The vertical singlet–triplet gap of HSAs, by partitioning

HSAs lies in the yz plane, with z pointing from S to As and H on the +y side. It has S–H = 1.36 Å, S–As = 2.24 Å and ∠HSAs = 96°. Ĥ is the Coulomb Hamiltonian of 12 electrons (38 more are frozen) in 9 orbitals: 15a′² 16a′² 17a′² 18a′² 6a″² 19a′¹ 7a″¹ of Hartree–Fock (ROHF) in cc-pVDZ, and the 2 virtual combinations closest to the STO-3G space. Its rounded integrals define a finite-basis problem, not the continuum one. Energies are in mEh, with totals counted from E(ROHF) = −2632.287 Eh. The spin-averaged Fock levels are 15a′ −977 (72% on S), 16a′ −715 (75% on As), 17a′ −538 (61% on S), 18a′ −418 (56% on S), 6a″ −400 (93% on S), 19a′ −161 (98% on As), 7a″ −143 (93% on As), 20a′ 228 (59% on As) and 21a′ 397. Percentages are uncertified weights of orbitals on atoms and, below, of vectors in excitations i → a of the ROHF determinant (only the largest are listed). The active orbitals are then relaxed to minimize the mean energy of the two states below (CASSCF), and keep their names.

Bound G = E(triplet) − E(singlet) between the lowest states of each spin in these orbitals (labels in Cs), from growing sets of perturbatively selected configurations. Bounds are rounded outwards. Widths are taken from the printed bounds; other table entries, intermediate steps and diagnostics use unrounded values.

As an exception, the bounds on G come from the printed bounds on the two energies. The Ritz bound U is rounded up.

Each set starts from the heaviest configuration in its spin's lowest state, as found by an untimed diagonalization. The kept configurations give a Ritz bound U, with residual r. Replacing Ĥ's block among the others by anything smaller gives a lower bound, as a small Schur complement. Two choices are a flat floor q, and a scaled diagonal U + κ(D − U), with D each configuration's mean energy. The best q and κ are found from that whole block, and proved by Cholesky factorizations. For small r, the scaled bound is usually about U − e₂/κ, where e₂ = Σr²/(D − U) is the second-order correction.

The singlet (1316 ¹A′ states) starts from 7a″ → 19a′. Left outside is a state that is 94% 19a′ → 7a″, too low for a useful κ. With a residual norm of 240.47 and q = 36, the flat bound is 41.11 − √(5.11² + 240.47²) ≈ −199.5.
kept | ms | U | ‖r‖ | q | flat bound | e₂ | κ | scaled bound | state that limits κ
1 | 690 | 46.3 | 240 | 36 | −199.5 | – | – | – | 94% 19a′ → 7a″
6 | 1400 | 18.6 | 203 | 155 | −134.1 | 33.3 | 0.44 | −51.1 | 75% 18a′ → 7a″
24 | 1100 | −2.0 | 138 | 155 | −115.2 | 14.1 | 0.47 | −32.1 | 73% 18a′ → 7a″
87 | 1200 | −13.9 | 70.1 | 159 | −57.3 | 2.96 | 0.50 | −20.6 | 72% 18a′ → 7a″
242 | 1300 | −16.4 | 37.3 | 510 | −19.6 | 0.716 | 0.61 | −17.8 | 23% 19a′ 7a″ → 20a′ 21a′
595 | 2600 | −17.08 | 14.5 | 535 | −17.53 | 0.0929 | 0.67 | −17.24 | 12% 16a′ 18a′ 19a′ 7a″ → 20a′² 21a′²
With 242 kept, the scaled bound is 0.62 under the uncertified −17.183, and the flat one 2.4. Plain U − e₂ is no bound: with 6 kept it gives −14.7, above that −17.183.

The triplet (1722 ³A″ states) starts from ROHF's occupations. Its largest second-order terms are 10.1 (18a′² → 20a′²), 9.63 (17a′² → 21a′²) and 4.52 (18a′ 6a″ → 7a″ 20a′). With a residual norm of 218.94 and q = 108, the flat bound is 55.05 − √(52.95² + 218.94²) ≈ −170.3.
kept | ms | U | ‖r‖ | q | flat bound | e₂ | κ | scaled bound | state that limits κ
1 | 3000 | 2.1 | 219 | 108 | −170.3 | 45.1 | 0.38 | −92.1 | 73% 6a″ → 7a″
6 | 2700 | −20.1 | 161 | 108 | −131.5 | 21.2 | 0.44 | −65.1 | 74% 18a′ → 19a′
29 | 2900 | −28.3 | 134 | 110 | −113.7 | 13.1 | 0.46 | −56.0 | 70% 18a′ → 19a′
107 | 2300 | −37.8 | 69.5 | 111 | −81.8 | 3.35 | 0.48 | −45.4 | 67% 18a′ → 19a′
307 | 2600 | −40.98 | 28.8 | 264 | −44.36 | 0.447 | 0.61 | −41.77 | 27% 15a′ 18a′ 6a″ → 19a′ 7a″ 20a′
776 | 3700 | −41.382 | 11.2 | 272 | −41.862 | 0.0589 | 0.62 | −41.483 | 29% 15a′ 18a′ 6a″ → 19a′ 7a″ 20a′
With 307 kept, the scaled bound is 0.33 under the uncertified −41.443, and the flat one 2.9. Plain U − e₂ is no bound: with 6 kept it gives −41.3, above that −41.443. Ignoring the signs outside the kept 307, as Gershgorin's discs do, would cut κ from 0.61 to −0.35.

Factorizations show that no other symmetry of either spin in this space falls below its bound. Row by row, with the better lower bound, G lies in [−138.4, 201.6], [−83.7, 31.0], [−54.0, 3.8], [−31.5, −17.2], [−25.37, −23.18] and [−24.403, −24.142]. The last is [−0.6641, −0.6569] eV, with a width of 1.1% of the uncertified |G| = 24.26 mEh. In this space the triplet is lower, as row 4 is the first to show.

Varying ∠HSAs, with new orbitals and about 45% kept:
∠HSAs | singlet | energy | triplet | energy | G
90° | ¹A′, 86% 7a″ → 19a′ | [−14.73, −14.60] | ³A″, 95% ROHF's occupations | [−40.790, −40.702] | [−26.190, −25.972]
96° | ¹A′, 86% 7a″ → 19a′ | [−17.24, −17.08] | ³A″, 95% ROHF's occupations | [−41.483, −41.382] | [−24.403, −24.142]
110° | ¹A′, 86% 7a″ → 19a′ | [−16.91, −16.69] | ³A″, 95% ROHF's occupations | [−37.92, −37.77] | [−21.23, −20.86]
130° | ¹A′, 84% 7a″ → 19a′ | [−1.94, −1.65] | ³A″, 94% ROHF's occupations | [−22.02, −21.80] | [−20.37, −19.86]
150° | ¹A′, 80% 7a″ → 19a′ | [26.68, 27.06] | ³A″, 93% ROHF's occupations | [2.61, 2.90] | [−24.45, −23.78]
170° | ¹A′, 65% 7a″ → 19a′ | [59.96, 60.31] | ³A″, 91% ROHF's occupations | [28.82, 29.10] | [−31.49, −30.86]

So G is higher at 130° than at any other value shown.